Sturmian bounds for H₁₂¹¹⁺ as a hexagonal antiprism

Nuclei 1–6 (charge 1) are at height z = 1.8, 3 from the z axis, at azimuths 0°, 60°, …, 300°; nuclei 7–12 (charge 1) are at height z = −1.8, 3 from the z axis, at azimuths 30°, 90°, …, 330°. They are held fixed. An electron in ℝ³, at distances r₁, …, r₁₂ from them, has H = −½Δ − 1/r₁ − … − 1/r₁₂ in atomic units. We enclose its ground energy E.

Bounds are rounded outwards (lower ones down, upper ones up). Gaps come from the printed bounds.

The point group D₆d makes all 12 sites equivalent. The table gives the distances Rᵢⱼ, the potential of the other charges Zⱼ, and ⟨H⟩ (rounded up) in each nucleus's own 1s orbital. Distances, overlaps and matrices are shown rounded, but used unrounded.
site | to 1–12 | Σ Zⱼ/Rᵢⱼ | 1s energy
1 | 3 (×2), 3.92 (×2), 5.20 (×2), 5.56 (×2), 6, 6.82 (×2) | 2.38 | −2.87
Site 1 gives E ≤ −2.87, and merging all 12 units of charge gives E ≥ −72.

In the inner product of −½Δ + k²/2, k/rᵢ = Σₙ Pᵢₙ/n, where Pᵢₙ projects on the n² Sturmians of shell n about site i (hydrogen orbitals, all with exponent k). So H ≥ −k²/2 exactly when K = Σ ZᵢPᵢₙ/n is at most k (Birman–Schwinger). Past shell N, replacing 1/n by 1/(N+1) raises K and gives a lower bound on E, while replacing it by 0 gives an upper bound. As Σₙ Pᵢₙ = 1, either leaves a finite matrix.

For N = 1, K ≤ 6 + ½Σ ZᵢPᵢ₁, and that sum's nonzero eigenvalues are those of Mᵢⱼ = S(Rᵢⱼ)Zⱼ, with the overlap S(R) = (1+kR)e^(−kR). For a positive v, the top one lies between the least and greatest (Mv)ᵢ/vᵢ (Collatz–Wielandt). At k = 6.6, S(3) = 5.2×10⁻⁸ and the rest are under 0.0005. Each row sums to 1 + 2×5.2×10⁻⁸ + …, which unrounded is at most 1.001. So K ≤ 6 + 1.001/2 ≤ 6.6, and E ≥ −21.78.
For the upper bound, K ≥ Σ ZᵢPᵢ₁. At k = 1.3, S(3) = 0.099, S(3.92) = 0.037, S(5.20) = 0.0090, S(5.56) = 0.0059, S(6) = 0.0036 and S(6.82) = 0.0014. Each row sums to 1 + 2×0.099 + 2×0.037 + 2×0.0090 + 2×0.0059 + 0.0036 + 2×0.0014, which unrounded is at least 1.309. So K reaches 1.309 ≥ 1.3, and E ≤ −0.845.

More shells, with k tuned, give these bounds in interval arithmetic. Only functions invariant under D₆d are needed, as the ground state is positive.
N | functions | tail 12/(N+1) | lower | upper | gap/(−E) | time
1 | 1 | 6 | −21.2 | −0.8 | 626% | 10 ms
2 | 4 | 4 | −10.9 | −1.1 | 301% | 10 ms
3 | 10 | 3 | −7.04 | −1.61 | 167% | 10 ms
4 | 20 | 12/5 | −5.13 | −2.06 | 94% | 20 ms
6 | 56 | 12/7 | −3.57 | −2.85 | 22% | 20 ms
8 | 120 | 4/3 | −3.31 | −3.17 | 4.3% | 40 ms
12 | 364 | 12/13 | −3.267 | −3.249 | 0.55% | 0.2 s
16 | 816 | 12/17 | −3.2624 | −3.2563 | 0.19% | 1.1 s
20 | 1540 | 4/7 | −3.2612 | −3.2582 | 0.092% | 5.2 s
From N = 12 to 20 the gap falls like N^−3.5. The upper bound passes site 1's −2.87 by N = 8. An uncertified Ritz calculation in 552 Gaussians gives −3.2600.

A cut only misprices the weight beyond it. Here, uncertified, are the N = 20 trial state's weights ⟨Pᵢₙ⟩ in percent, the Gaussians' ⟨1/rᵢ⟩ = −∂E/∂Zᵢ, and the same derivative of the N = 2 lower bound.
site | n=1 | 2 | 3 | 4 | 5 | 6 | 7 | 8 | n>8 | ⟨1/rᵢ⟩ | at N=2
1 | 2.0 | 4.0 | 7.8 | 13.6 | 18.6 | 18.9 | 15.3 | 10.4 | 9.4 | 0.292 | 1.81
So ⟨−½Δ⟩ ≈ −3.260 + 12×0.292 ≈ 0.24.

Multiplying every length by t, at N = 16, with the nuclear repulsion U ≥ 14.28/t:
t | E | gap/(−E) | E + U at least
0.25 | [−11.2452, −11.2431] | 0.019% | 45.8
0.5 | [−6.1496, −6.1471] | 0.041% | 22.4
0.75 | [−4.2536, −4.2499] | 0.087% | 14.7
1 | [−3.2624, −3.2563] | 0.19% | 11.0
1.25 | [−2.656, −2.645] | 0.42% | 8.76
1.5 | [−2.252, −2.231] | 0.94% | 7.26
2 | [−1.780, −1.708] | 4.2% | 5.36